Which solvable potential comes closest to a power-law potential?

In the continuum in three dimensions, H = −∇² + V(r) (ħ = 1, mass ½), with V(r) = r^(1/4). With n radial nodes, bound the levels (n = 0, ℓ = 0), (n = 0, ℓ = 1), (n = 1, ℓ = 0) and (n = 1, ℓ = 1) by pointwise comparison with solvable potentials. Errors, in brackets, are relative to the kinetic energy.

Bounds are rounded outwards (lower ones down, upper ones up). Errors and the gap come from the printed numbers.

Let U be V plus the centrifugal term. If U − W ≥ c everywhere, min–max puts each level above c plus W's level, and U − W ≤ c puts it below. Each c is proved in interval arithmetic, for rounded parameters. Only some of the forms tried are listed. On each side the last is the best, leaving aside any that barely improves on a simpler one. Errors are measured from the middle of the node count's interval.

For n = 0, ℓ = 0, U = r^(1/4), and a validated node count gives 1.4926 < E < 1.4927, with a kinetic energy near 0.166.
- The Coulomb form, W = s(s − 1)/r² − b/r, has the level −b²/(2n + 2s)². With s = 1 and b = 0.793: W = −0.793/r and U − W ≥ 1.5746, tightest at r ≈ 2.5. Adding −(0.793/2)² ≈ −0.1572 gives E ≥ 1.417 (46%).
- The Pöschl–Teller form, W = α²s(s − 1)/sinh²(αr) − α²b(b + 1) sech²(αr), has the level −α²(b − s − 2n)² if b > s + 2n. With α = 0.28, s = 0.89 and b = 2.22: W = −0.00767536/sinh²(0.28r) − 0.56043456 sech²(0.28r) and U − W ≥ 1.6129, tightest at r ≈ 1.1 and 4.2. Adding −(0.28·1.33)² ≈ −0.1387 gives E ≥ 1.474 (11%).
- From below, the search found no gain from moving s away from 1 in the Coulomb form.
- The oscillator form, W = s(s − 1)/r² + b²r², has the level b(4n + 2s + 1). With s = 1 and b = 0.115: W = 0.013225r² and U − W ≤ 1.2061, tightest at r ≈ 3.6. Adding 0.115·3 ≈ 0.3450 gives E ≤ 1.552 (36%).
- The trigonometric Rosen–Morse form, W = s(s − 1)α²/sin²(αr) − bα cot(αr), has the level −b²/(2n + 2s)² + α²(n + s)² inside a wall at π/α. With α = 0.3, s = 1.29 and b = 0.885: W = 0.033669/sin²(0.3r) − 0.2655 cot(0.3r) and U − W ≤ 1.481, tightest at r ≈ 1.3 and 4.7. Adding 0.387² − (0.885/2.58)² ≈ 0.0321 gives E ≤ 1.514 (13%).
- From above, the search found no gain from moving s away from 1 in the oscillator form.
The gap is 24%. This is how far the two best curves lie from U:
r | 0.82 | 1.8 | 3.2 | 5.1 | 7.3
probability inside r | 2% | 16% | 50% | 85% | 98%
Pöschl–Teller, below | 0.0137 | 0.0123 | 0.0064 | 0.0071 | 0.0677
trigonometric Rosen–Morse, above | 0.0397 | 0.0072 | 0.0078 | 0.0011 | 0.0773

For n = 0, ℓ = 1, U = r^(1/4) + 2/r², and a validated node count gives 1.69844 < E < 1.69845, with a kinetic energy near 0.189.
- Coulomb, with s = 2 and b = 1.71: W = 2/r² − 1.71/r and U − W ≥ 1.8362, tightest at r ≈ 4.6. Adding −(1.71/4)² ≈ −0.1828 gives E ≥ 1.653 (24%).
- Pöschl–Teller, with α = 0.15, s = 1.77 and b = 4.6: W = 0.03066525/sinh²(0.15r) − 0.5796 sech²(0.15r) and U − W ≥ 1.87296, tightest at r ≈ 2.9 and 6.7. Adding −(0.15·2.83)² ≈ −0.18020 gives E ≥ 1.6927 (3.0%).
- Oscillator, with s = 2 and b = 0.0779: W = 2/r² + 0.00606841r² and U − W ≤ 1.3481, tightest at r ≈ 5.6. Adding 0.0779·5 ≈ 0.3895 gives E ≤ 1.738 (21%).
- Trigonometric Rosen–Morse, with α = 0.16, s = 2.53 and b = 2.05: W = 0.09909504/sin²(0.16r) − 0.328 cot(0.16r) and U − W ≤ 1.70394, tightest at r ≈ 3.1 and 7.3. Adding 0.4048² − (2.05/5.06)² ≈ −0.00027 gives E ≤ 1.7037 (2.8%).

For n = 1, ℓ = 0, U = r^(1/4), and a validated node count gives 1.7893 < E < 1.7894, with a kinetic energy near 0.199.
- Coulomb, with s = 1 and b = 1.71: W = −1.71/r and U − W ≥ 1.8362, tightest at r ≈ 4.6. Adding −(1.71/4)² ≈ −0.1828 gives E ≥ 1.653 (69%).
- Pöschl–Teller, with α = 0.17, s = 0.85 and b = 4.64: W = −0.00368475/sinh²(0.17r) − 0.75630144 sech²(0.17r) and U − W ≥ 1.8583, tightest at r ≈ 1.1 and 8.0. Adding −(0.17·1.79)² ≈ −0.0926 gives E ≥ 1.765 (12%).
- Oscillator, with s = 1 and b = 0.0591: W = 0.00349281r² and U − W ≤ 1.4588, tightest at r ≈ 7.7. Adding 0.0591·7 ≈ 0.4137 gives E ≤ 1.873 (42%).
- Trigonometric Rosen–Morse, with α = 0.18, s = 1.54 and b = 1.48: W = 0.02694384/sin²(0.18r) − 0.2664 cot(0.18r) and U − W ≤ 1.692, tightest at r ≈ 1.5 and 8.9. Adding 0.4572² − (1.48/5.08)² ≈ 0.1242 gives E ≤ 1.817 (14%).

For n = 1, ℓ = 1, U = r^(1/4) + 2/r², and a validated node count gives 1.90894 < E < 1.90895, with a kinetic energy near 0.212.
- Coulomb, with s = 2 and b = 2.69: W = 2/r² − 2.69/r and U − W ≥ 2.0103, tightest at r ≈ 6.7. Adding −(2.69/6)² ≈ −0.2010 gives E ≥ 1.809 (47%).
- Pöschl–Teller, with α = 0.11, s = 1.71 and b = 7.17: W = 0.01469061/sinh²(0.11r) − 0.70880469 sech²(0.11r) and U − W ≥ 2.04388, tightest at r ≈ 2.8 and 11. Adding −(0.11·3.46)² ≈ −0.14486 gives E ≥ 1.8990 (4.7%).
- Oscillator, with s = 2 and b = 0.0492: W = 2/r² + 0.00242064r² and U − W ≤ 1.5372, tightest at r ≈ 9.5. Adding 0.0492·9 ≈ 0.4428 gives E ≤ 1.980 (34%).
- Trigonometric Rosen–Morse, with α = 0.12, s = 2.75 and b = 2.72: W = 0.0693/sin²(0.12r) − 0.3264 cot(0.12r) and U − W ≤ 1.8478, tightest at r ≈ 3.1 and 12. Adding 0.45² − (2.72/7.5)² ≈ 0.07097 gives E ≤ 1.9188 (4.6%).

By these comparisons, the step from (n = 0, ℓ = 1) up to (n = 1, ℓ = 0) is between 0.061 and 0.125, which proves their order.